Squares of spin sums for a Heisenberg magnet on a strip of four triangles

Site i has spin sᵢ and spin vector Sᵢ (ħ = 1). Enclose the lowest eigenvalue E₀ of
  (a) H = S₁·S₂ + S₁·S₃ + S₂·S₃ + S₂·S₄ + S₃·S₄ + S₃·S₅ + S₄·S₅ + S₄·S₆ + S₅·S₆, with all spins 3/2
  (b) H = S₁·S₂ + S₁·S₃ + S₂·S₃ + S₂·S₄ + S₃·S₄ + S₃·S₅ + S₄·S₅ + S₄·S₆ + S₅·S₆, with all spins 1

Bounds are rounded outwards (lower ones down, upper ones up). Percentages come from the rounded numbers as printed, and those for product states are rounded up.

(a) Each Sᵢ² is a number, so any diagonal may be added to the matrix of couplings. The diagonal (3/2, 3/2, 2, 2, 3/2, 2) makes it positive semidefinite:
  2H + (3/2)S₁² + (3/2)S₂² + 2S₃² + 2S₄² + (3/2)S₅² + 2S₆² = (1/2)(S₄ + S₅ + 2S₆)² + (1/4)(2S₃ + S₄ + 2S₅)² + (1/6)(3S₁ + 2S₂ + 2S₃)² + (1/12)(2S₂ + 2S₃ + 3S₄)² + (1/2)(S₂ + S₄)².
So E₀ ≥ −[(3/2)·(15/4) + (3/2)·(15/4) + 2·(15/4) + 2·(15/4) + (3/2)·(15/4) + 2·(15/4)]/2 = −315/16 = −19.6875. Not every square can vanish:
  (S₄ + S₅ + 2S₆)² ≥ 3. With A = S₄ + S₅ and B = S₆ it equals 2(A + B)² − A² + 2B², which is least when A + B, A and B have the spins 1/2, 2 and 3/2.
  (2S₃ + S₄ + 2S₅)² ≥ 7/4. With A = S₃ + S₅ and B = S₄ it equals 2(A + B)² + 2A² − B², which is least when the spins are 1/2, 1 and 3/2.
  (3S₁ + 2S₂ + 2S₃)² ≥ 15/4. With A = S₁ and B = S₂ + S₃ it equals 6(A + B)² + 3A² − 2B², which is least when the spins are 1/2, 3/2 and 2.
  (2S₂ + 2S₃ + 3S₄)² ≥ 15/4. With A = S₂ + S₃ and B = S₄ it equals 6(A + B)² − 2A² + 3B², which is least when the spins are 1/2, 2 and 3/2.
This adds [(1/2)·3 + (1/4)·(7/4) + (1/6)·(15/4) + (1/12)·(15/4)]/2, and E₀ ≥ −73/4 = −18.25.

For an upper bound, take coherent spins in a plane, with sites 1 to 6 at 0°, 150°, 210°, 0°, 60°, 210°. Each bond gives its coupling times sᵢsⱼ times a cosine. Leaving out any zeros, ⟨H⟩ = (9/4)·(−√3/2) + (9/4)·(−√3/2) + (9/4)·(1/2) + (9/4)·(−√3/2) + (9/4)·(−√3/2) + (9/4)·(−√3/2) + (9/4)·(1/2) + (9/4)·(−√3/2) + (9/4)·(−√3/2) = 9/4 − 63√3/8 ≤ −11.3899. For classical vectors of lengths sᵢ the same identity gives H ≥ −189/16, so no product state is more than 3.8% deeper.

To do better, take the state with
  S₂ + S₃ + S₆ (spin 9/2) and S₁ + S₄ + S₅ (spin 9/2) coupled to spin 0, with scalar product −99/4
In a group of sites at its largest spin p, Sᵢ acts as sᵢ/p times the group's spin, and an inner bond gives sᵢsⱼ. This gives ⟨H⟩ = −11/4 − 11/4 + 9/4 − 11/4 − 11/4 − 11/4 + 9/4 − 11/4 − 11/4 = −59/4 = −14.75.

Hence −18.25 ≤ E₀ ≤ −14.75, a gap of 24% of the trial energy's depth below the spectrum's mean (at 0). Numerically (uncertified) E₀ ≈ −15.8123, so the lower bound has 70% of the slack.

(b) The diagonal (3/2, 3/2, 2, 2, 3/2, 2) makes the couplings positive semidefinite:
  2H + (3/2)S₁² + (3/2)S₂² + 2S₃² + 2S₄² + (3/2)S₅² + 2S₆² = (1/2)(S₄ + S₅ + 2S₆)² + (1/4)(2S₃ + S₄ + 2S₅)² + (1/6)(3S₁ + 2S₂ + 2S₃)² + (1/12)(2S₂ + 2S₃ + 3S₄)² + (1/2)(S₂ + S₄)².
So E₀ ≥ −[(3/2)·2 + (3/2)·2 + 2·2 + 2·2 + (3/2)·2 + 2·2]/2 = −21/2 = −10.5. Also
  (S₄ + S₅ + 2S₆)² ≥ 2. With A = S₄ + S₅ and B = S₆ it equals 2(A + B)² − A² + 2B², which is least when the spins are 0, 1 and 1.
  (2S₃ + S₄ + 2S₅)² ≥ 2. With A = S₃ + S₅ and B = S₄ it equals 2(A + B)² + 2A² − B², which is least when the spins are 1, 0 and 1.
  (3S₁ + 2S₂ + 2S₃)² ≥ 2. With A = S₁ and B = S₂ + S₃ it equals 6(A + B)² + 3A² − 2B², which is least when the spins are 0, 1 and 1.
  (2S₂ + 2S₃ + 3S₄)² ≥ 2. With A = S₂ + S₃ and B = S₄ it equals 6(A + B)² − 2A² + 3B², which is least when the spins are 0, 1 and 1.
This adds [(1/2)·2 + (1/4)·2 + (1/6)·2 + (1/12)·2]/2, and E₀ ≥ −19/2 = −9.5.

For an upper bound, take coherent spins in a plane, with sites 1 to 6 at 0°, 210°, 150°, 0°, 300°, 150°. Then ⟨H⟩ = −√3/2 − √3/2 + 1/2 − √3/2 − √3/2 − √3/2 + 1/2 − √3/2 − √3/2 = 1 − 7√3/2 ≤ −5.0621. For classical vectors the same identity gives H ≥ −21/4, so no product state is more than 3.8% deeper.

To do better, take the state with
  S₂ + S₃ (spin 2) and S₁ + S₄ (spin 2) coupled to spin 0, with scalar product −6
  the singlet S₅·S₆ = −2
A bond between separate factors of the state gives ⟨Sᵢᶻ⟩⟨Sⱼᶻ⟩. This gives ⟨H⟩ = −3/2 − 3/2 + 1 − 3/2 − 3/2 − 2 = −7.

Hence −9.5 ≤ E₀ ≤ −7, a gap of 36% of the trial energy's depth below the spectrum's mean (at 0). Numerically E₀ ≈ −7.9895, so the lower bound has 60% of the slack.